Three-photon Rabi model with a Kerr term: can a converged truncation be trusted?

A doublet (σz = ±1, σ₊ = σ₋† = |↑⟩⟨↓|) couples to an untruncated oscillator a. In units of a's quantum,
H = a†a + 0.5σz + 0.002a†²a² + 0.04(a³ + a†³)(σ₊ + σ₋).
Among the states that H connects to |1,↓⟩ (one quantum), the lowest level seems to settle when a few are kept. Is that plateau the sector's ground energy?

Bounds are rounded outwards (lower ones down, upper ones up). Gaps and percentages come from the printed numbers, and the percentage for the plateau is rounded up.

a³σ₊ annihilates |1,↓⟩, and a†³σ₊ and a†³σ₋ alternately generate |1,↓⟩, |4,↑⟩, |7,↓⟩, |10,↑⟩, |13,↓⟩, …. In this chain d(n) = ⟨n|H|n⟩ and β(n) = ⟨n−1|H|n⟩², counting sites from 0.
|6j+1,↓⟩: d(2j) = (6j+1) − 0.5 + 0.002(6j+1)(6j) = 0.072j² + 6.012j + 0.5, β(2j) = 0.0016(6j+1)(6j)(6j−1).
|6j+4,↑⟩: d(2j+1) = (6j+4) + 0.5 + 0.002(6j+4)(6j+3) = 0.072j² + 6.084j + 4.524, β(2j+1) = 0.0016(6j+4)(6j+3)(6j+2).
Thus d = 0.5, 4.524, 6.584, 10.68, 12.812, 16.98, 19.184, 23.424, … and β = 0, 0.0384, 0.336, 1.152, 2.7456, 5.376, 9.3024, 14.784, ….

Cut after sites 1, 2, 3, 4, 6 and 8, the chain gives the upper bounds 0.49047978, 0.49034816, 0.49034563, 0.49034558, 0.49034557 and 0.49034557.

Further along, a flat wave of alternating sign has about this energy:
n | (d(n) + d(n+1))/2 | β(n+1) | β(n+2) | mean d minus both √β
2 | 8.632 | 1.152 | 2.7456 | 5.90
4 | 14.896 | 5.376 | 9.3024 | 9.53
10 | 34.552 | 57.4464 | 74.592 | 18.3
20 | 70.192 | 399.9744 | 459.888 | 28.7
40 | 152.272 | 2977.1904 | 3200.4 | 41.1
100 | 484.912 | 44508.5184 | 45843.696 | 59.8
200 | 1327.312 | 350808.9984 | 356071.056 | 138
400 | 4092.112 | 2785585.9584 | 2806477.776 | 748

For any weight q > 0, a link can lower the energy by at most qψ(n)² + (β/q)ψ(n−1)², by a completed square. So H ≥ diag R, with R(n) = d(n) − q(n) − β(n+1)/q(n+1) and q(0) = 0. The weights q(2j) = 0.002(6j+1)(6j) and q(2j+1) = 0.002(6j+4)(6j+3) give
R(2j) = 0.072j² + 6.012j + 0.5 − 0.002(6j+1)(6j) − 0.8(6j+2) = 1.2j − 1.1,
R(2j+1) = 0.072j² + 6.084j + 4.524 − 0.002(6j+4)(6j+3) − 0.8(6j+5) = 1.2j + 0.5.
So the lowest energy is E ≥ R(0) = −1.1.

Now keep up to 6 sites exact. Beyond site 5, R(n) ≥ R(6) = 2.5 ≥ x = 0.49033, so there the pivots of H − x, eliminated inwards by p(n) = d(n) − x − β(n+1)/p(n+1), are at least q(n). From q(6) = 0.684, rounding down:
p(5): 16.48967 − 9.3024/0.684 → 2.88967
p(4): 12.32167 − 5.376/2.88967 → 10.46124
p(3): 10.18967 − 2.7456/10.46124 → 9.92721
p(2): 6.09367 − 1.152/9.92721 → 5.97762
p(1): 4.03367 − 0.336/5.97762 → 3.97746
p(0): 0.00967 − 0.0384/3.97746 → 0.00001
All are positive, so E ≥ 0.49033. Each row below is a separate certificate, whose pivots keep more digits than the worked ones. With S = d(0) − E ≈ 0.00965:
last site kept | lower (pivots) | upper (chain cut there) | gap/S | time
1 | 0.10 (tail) | 0.50 | 41 | 4 ms
2 | 0.10 | 0.50 | 41 | 5 ms
3 | 0.490327 | 0.490346 | 0.0020 | 6 ms
4 | 0.49034481 | 0.49034558 | 8.0e-5 | 6 ms
5 | 0.4903455602 | 0.4903455692 | 9.3e-7 | 5 ms
(tail): set by the least R further out.

So the plateau is the lowest level, to within 0.0002% of S. The last trial state peaks on site 0, |1,↓⟩, with ⟨a†a⟩ ≈ 1.01 and ⟨σz⟩ ≈ −0.995 (uncertified). The first bound is short by 16480% of S.